Slowest relaxation of a stirred mixture of 4 species

N particles react by
2A ⇌ B + C, k = 4 forward, 9 back
2A ⇌ 2C, k = 8 forward, 18 back
A + C ⇌ 2D, k = 2 forward, 12 back
A + D ⇌ B + C, k = 4 forward, 3 back
A + D ⇌ C + D, k = 2 forward, 3 back
2B ⇌ B + C, k = 2 forward, 2 back
B + C ⇌ C + D, k = 2 forward, 4 back
at rates k·nn′/N, or k·n(n − 1)/N for like reactants. Bound the master equation's least nonzero decay rate Δ, over all compositions, as N → ∞.

All bounds are rounded outwards (lower ones down, upper ones up). The percentage width comes from the printed bounds.

Write dp/dt = −Hp/N. Detailed balance holds at A:B:C:D = 3:2:2:1, so H is similar to a sum of positive terms hᵢⱼ, one for each pair of particles. Two particles: H = [[24,0,0,−9,−36,0], [0,6,0,−3,0,−3], [0,0,4,−2,0,0], [−8,−4,−4,16,0,−4], [−16,0,0,0,36,0], [0,−2,0,−2,0,7]] on AA,AD,BB,BC,CC,CD; H = [[2,−24], [−2,24]] on AC,DD; and H = 0 on any other pair. So a pair term has norm at most 55.456.

Upper bounds. The fractions obey a′ = −24a² − 2ac − 6ad + 21bc + 36c² + 3cd + 12d², b′ = 4a² + 4ad − 2b² − 12bc + 4cd, c′ = 20a² − 2ac + 6ad + 2b² − 14bc − 36c² − 3cd + 12d², d′ = 4ac − 4ad + 5bc − 4cd − 24d². Near an equilibrium, linear observables are eigenfunctions up to an error of order 1/√N, so each nonzero eigenvalue x of the linearized dynamics is at least Δ. Its matrix is minus the Jacobian. For example, by composition A:B:C:D,
3:2:2:1 has [[154,−42,−183,−12], [−28,32,20,−20], [−122,20,181,−36], [−4,−10,−18,68]]/8, x(8x³ − 435x² + 4844x − 13505) = 0, so Δ ≤ 4.355.

Lower bounds. H² sums products of pair terms that coincide (≥ 0), share one particle (T) or are disjoint (R ≥ 0). If T + tR ≥ κH for n particles and some fixed t, averaging over the n-subsets of N particles gives T + tR(n − 3)/(N − 3) ≥ κH(N − 2)/(n − 2). For large N the left side is at most H², so Δ ≥ κ/(n − 2).

Lower bounds on Δ as n grows. Knabe's version uses only the n-particle gap ε and the pair term's norm, and the other columns are κ/(n − 2):
n | largest matrix | gap ε of H ≥ | Knabe (ε − 55.456)/(n − 2) | t = 0 | t = 1 | t = 100 | seconds
3 | 20 | 1.844 | none | fails (≈ −21) | fails (≈ −21) | fails (≈ −21) | 0.02
4 | 35 | 5.144 | none | fails (≈ −9.0) | fails (≈ −5.9) | fails (≈ −1.1) | 0.02
5 | 56 | 9.606 | none | fails (≈ −4.0) | fails (≈ −1.6) | 4.09 | 0.03
7 | 120 | 22.11 | none | fails (≈ −1.1) | 1.69 | 4.24 | 0.07
10 | 286 | 36.44 | none | 0.127 | 2.92 | 4.297 | 0.4

So 4.297 ≤ Δ ≤ 4.355, a width of 1.3% of the upper bound. A worst state (uncertified) at n = 10, t = 100 has mean composition 35:30:24:11%, against 37.5:25.0:25.0:12.5% for the best equilibrium above.